3 fermions (2 up, 1 down) with Coulomb, linear and harmonic forces in 2D

In the 2D continuum (ħ = 1), 3 fermions (2 up, 1 down) have H = Σ pᵢ²/2 + Σ (−1/rᵢⱼ + rᵢⱼ + rᵢⱼ²), with 3 pairs. Bound the lowest energy E at zero total momentum.

Final and intermediate bounds are rounded outwards (lower ones down, upper ones up), with their coefficients rounded in the safe direction. Gaps come from the printed numbers.

1. Hall and Post's identity. At zero total momentum Σ pᵢ² = Σ (pᵢ − pⱼ)²/3, so H is 2/3 of a sum over pairs of h = −∇² − 3/(2r) + 3r/2 + 3r²/2. Total spin at least 1/2 makes at least 3·3·1/8 + 3/8 = 3/2 of the 3 pairs triplets on average, and those are odd in r. Odd levels lie higher, so that least number is the worst case.

2. A Coulomb envelope. Positive powers of r are convex in 1/r, so they lie above their tangents, and −∇² − g/r ≥ −g²/(2ℓ + 1)² at angular momentum ℓ.
Touching at r = 0.3, h ≥ −∇² + 1.305 − 1.716/r ≥ 1.305 − 1.716²/1 ≥ −1.6397 for even pairs.
Touching at r = 0.9, h ≥ −∇² + 6.345 − 4.902/r ≥ 6.345 − 4.902²/9 ≥ 3.6750 for odd pairs.
So E ≥ (−1.6397) + 3.6750 ≥ 2.035.

3. Local energies. If φu > 0 and Q = r(h − ε)(φu)/φ ≥ 0, then h ≥ ε at that angular momentum, by Barta's inequality. The polynomial u is the series solution of Q = 0, cut off and rounded down.
Even pairs are lowest at ℓ = 0.
ε = −0.96, φ = exp(−2r − 0.3r²): Q = −ru″ − (1 − 4r − 1.2r²)u′ + (0.5 − 1.84r − 0.9r² + 1.14r³)u.
Then u = 1 + 0.5r gives Q ≥ 0.41r − 1.22r² + 0.69r³ + 0.57r⁴ ≥ r(r − 0.54)²(1.30 + 0.57r), term by term.
ε = −0.832, φ = exp(−2r − 0.48r²): Q = −ru″ − (1 − 4r − 1.92r²)u′ + (0.5 − 1.248r − 2.34r² + 0.5784r³)u.
Then u = 1 + 0.5r + 0.25r² gives Q ≥ 0.002r + 0.121r² + 0.0564r³ − 0.296r⁴ + 0.144r⁵ ≥ r²(r − 1.27)²(0.06976 + 0.144r), term by term.
Odd pairs are lowest at ℓ = 1.
ε = 4.81, φ = r·exp(−1.2r − 0.48r²): Q = −ru″ − (3 − 2.4r − 1.92r²)u′ + (2.1 − 2.41r − 0.804r² + 0.5784r³)u.
Then u = 1 + 0.7r gives Q ≥ 0.74r − 1.15r² + 0.0156r³ + 0.404r⁴ ≥ r(r − 0.962)²(0.7928 + 0.404r), term by term.
ε = 4.86, φ = r·exp(−1.5r − 0.48r²): Q = −ru″ − (3 − 3r − 1.92r²)u′ + (3 − 3.27r − 1.38r² + 0.5784r³)u.
Then u = 1 + r + 0.34r² gives Q ≥ 0.01r + 0.33r² − 0.608r³ + 0.109r⁴ + 0.196r⁵ ≥ r²(r − 0.85)²(0.442 + 0.196r), term by term.
ε = 4.902, φ = r·exp(−1.9r − 0.48r²): Q = −ru″ − (3 − 3.8r − 1.92r²)u′ + (4.2 − 4.672r − 2.148r² + 0.5784r³)u.
Then u = 1 + 1.4r + 0.816r² + 0.2418r³ gives Q ≥ 0.001r² + 0.66436r³ − 0.67993r⁴ − 0.047412r⁵ + 0.13985r⁶ ≥ r³(r − 1.392)²(0.34193 + 0.13985r), term by term.
The first polynomials give E ≥ (−0.96) + 4.81 = 3.85, and the last E ≥ (−0.832) + 4.902 = 4.07.

4. A trial state. Fill the unit oscillator's orbitals, labelled by right and left circular quanta: (0,0) (1,0) for spin up; (0,0) for spin down. The pair distribution follows from the form factors ⟨a|e^(ik·r)|b⟩, quoted without e^(−x/2), where x = k²/2. Each mode contributes the Laguerre polynomial Lₙ(y) on the diagonal, and the squared modulus (m!/n!)y^(n−m)[Lₘ^(n−m)(y)]² between m < n quanta, with y = x/2. The squared form factors between different orbitals are x/2 for (0,0)(1,0).
The diagonal form factors sum to 3 − x/2, whose square is 9 − 3x + x²/4.
Exchange removes the sum of all squared moduli, 2 + x²/4 (spin up) and 1 (spin down).
Halving the rest, Σ⟨e^(ik·rᵢⱼ)⟩ = (3 − 3x/2)e^(−x). By Fourier transformation, xʲe^(−x) adds to ⟨rˢ⟩ the Gaussian's value times (−s/2)(1 − s/2)…(j − 1 − s/2).
In Σ⟨1/rᵢⱼ⟩ the powers of x count as 1, 1/2 times √(π/2), which gives (3 − 3/4)·√(π/2) ≥ 2.8199.
In Σ⟨rᵢⱼ⟩ the powers of x count as 1, −1/2 times √(π/2), which gives (3 + 3/4)·√(π/2) ≤ 4.7000.
In Σ⟨rᵢⱼ²⟩ the powers of x count as 1, −1 times 2, which gives (3 + 3/2)·2 = 9.
No particle can lose a quantum, so the centre of mass is in its ground state, and the relative motion has the oscillator energy 1 + 2 = 3, half of it kinetic.

5. The upper bound. Stretching that state by t gives ⟨H⟩ ≤ 3/(2t²) − 2.8199/t + 4.7t + 9t². At t = 0.49, E ≤ 4.957.

Result: 4.07 ≤ E ≤ 4.957. Relative to the trial state's kinetic energy, (3/2)/0.49² ≈ 6.25, the gaps are 46.8% (Coulomb envelope), 17.7% (first polynomial) and 14.2% (last polynomial). The pair's numerical solution, which guided each ε, would give 4.126 (uncertified).